Seven strictly correlated electrons in a row of three model atoms

On a continuous line, the density ρ is a sum of normalized peaks, with weights 1 for exp(−1.5|x|), 3 for exp(−2|x − 4|) and 3 for exp(−|x − 9|). Pairs at distance d repel with w = 1/(d + 1). V is the least mean repulsion of any plan, a joint distribution of the seven positions with density ρ.

Bounds on the repulsion are rounded outwards (lower ones down, upper ones up). Gaps come from the printed numbers.

Let N(x) be the mean number to the left of x. For falling, convex w, Seidl's plan is optimal (Colombo, De Pascale and Di Marino): draw t uniformly from (0, 1), and put the electrons where N(x) = t, t + 1, t + 2, t + 3, t + 4, t + 5 and t + 6. It keeps the count in every interval as steady as whole numbers allow. Here the electrons' territories meet at x = 1.96, 3.79, 4.20, 5.67, 8.59 and 9.41.

To bound its energy, cut t into K equal slices. Since w is convex, a pair's mean repulsion in a slice is at least w at its mean distance (Jensen), and at most the chord of w there, drawn across all distances that the positions' ranges allow (w at the least, if they are unbounded). For K = 5, with the chords from unrounded positions:
t | ranges of the positions | mean positions | repulsion ≥ | ≤
0 to 0.2 | −∞ to −0.61, 1.96 to 3.00, 3.79 to 3.89, 4.20 to 4.31, 5.67 to 7.00, 8.59 to 8.78, 9.41 to 9.63 | −1.278, 2.613, 3.841, 4.250, 6.377, 8.689, 9.513 | 5.187 | 5.462
0.2 to 0.4 | −0.61 to −0.15, 3.00 to 3.34, 3.89 to 3.96, 4.31 to 4.45, 7.00 to 7.68, 8.78 to 8.93, 9.63 to 9.92 | −0.354, 3.186, 3.925, 4.373, 7.378, 8.856, 9.766 | 5.434 | 5.487
0.4 to 0.6 | −0.15 to 0.15, 3.34 to 3.54, 3.96 to 4.03, 4.45 to 4.64, 7.68 to 8.08, 8.93 to 9.07, 9.92 to 10.32 | −0.001, 3.444, 3.997, 4.536, 7.896, 9.000, 10.105 | 5.484 | 5.524
0.6 to 0.8 | 0.15 to 0.60, 3.54 to 3.68, 4.03 to 4.11, 4.64 to 4.95, 8.08 to 8.37, 9.07 to 9.22, 10.32 to 11.01 | 0.350, 3.614, 4.068, 4.778, 8.235, 9.144, 10.629 | 5.392 | 5.441
0.8 to 1 | 0.60 to 1.96, 3.68 to 3.79, 4.11 to 4.20, 4.95 to 5.67, 8.37 to 8.59, 9.22 to 9.41, 11.01 to ∞ | 1.1254, 3.7402, 4.1509, 5.2409, 8.4873, 9.3116, 12.0149 | 5.117 | 5.450

Averaging over the slices, with the last upper bound standing for V in gap/V:
K | V ≥ | V ≤ | gap/V | time
1 | 5.21 | 8.51 | 62% | 0.02 s
2 | 5.28 | 5.99 | 13% | 0.02 s
5 | 5.3228 | 5.4728 | 2.8% | 0.05 s
20 | 5.3363 | 5.3525 | 0.30% | 0.2 s
100 | 5.33775 | 5.33940 | 0.031% | 0.9 s
500 | 5.337890 | 5.338102 | 0.0040% | 5 s

The dual certificate is the Kantorovich potential u, whose slope at x is the leftward force from the other electrons when one is at x. With u(−∞) = 0, uncertified and from unrounded positions:
x | ρ | N(x) | the others | u′ | u
−2 | 0.037 | 0.025 | 2.2, 3.8, 4.2, 5.8, 8.6, 9.4 | 0.10 | 0.77
−1 | 0.17 | 0.112 | 2.7, 3.8, 4.3, 6.5, 8.7, 9.5 | 0.13 | 0.88
0 | 0.75 | 0.501 | 3.4, 4.0, 4.5, 7.9, 9.0, 10.1 | 0.15 | 1.03
1 | 0.18 | 0.893 | 3.7, 4.1, 5.2, 8.5, 9.3, 11.6 | 0.20 | 1.20
2 | 0.094 | 1.004 | −3.2, 3.8, 4.2, 5.7, 8.6, 9.4 | 0.28 | 1.45
3 | 0.42 | 1.201 | −0.6, 3.9, 4.3, 7.0, 8.8, 9.6 | 0.50 | 1.81
4 | 3.0 | 2.509 | 0.0, 3.5, 4.5, 7.9, 9.0, 10.1 | 0.05 | 2.37
5 | 0.43 | 3.824 | 0.7, 3.7, 4.1, 8.4, 9.2, 11.1 | −0.40 | 1.92
6 | 0.13 | 4.047 | −1.6, 2.4, 3.8, 4.2, 8.6, 9.5 | −0.16 | 1.66
7 | 0.21 | 4.199 | −0.6, 3.0, 3.9, 4.3, 8.8, 9.6 | 0.02 | 1.59
8 | 0.55 | 4.551 | 0.1, 3.5, 4.0, 4.6, 9.0, 10.2 | 0.20 | 1.70
9 | 1.5 | 5.500 | 0.0, 3.4, 4.0, 4.5, 7.9, 10.1 | −0.09 | 1.85
10 | 0.55 | 6.448 | −0.1, 3.4, 4.0, 4.5, 7.8, 9.0 | −0.41 | 1.50
11 | 0.20 | 6.797 | 0.6, 3.7, 4.1, 4.9, 8.4, 9.2 | −0.26 | 1.16
12 | 0.075 | 6.925 | 1.2, 3.8, 4.2, 5.3, 8.5, 9.3 | −0.17 | 0.95
13 | 0.027 | 6.973 | 1.7, 3.8, 4.2, 5.5, 8.6, 9.4 | −0.12 | 0.80
14 | 0.010 | 6.990 | 1.8, 3.8, 4.2, 5.6, 8.6, 9.4 | −0.09 | 0.70

Moving the peaks, with their shapes fixed (K = 200):
centres | V ≥ | V ≤
0, 2, 4.5 | 7.27230 | 7.27325
0, 3, 6.75 | 6.06638 | 6.06715
0, 6, 13.5 | 4.55059 | 4.55119
0, 8, 18 | 4.14106 | 4.14173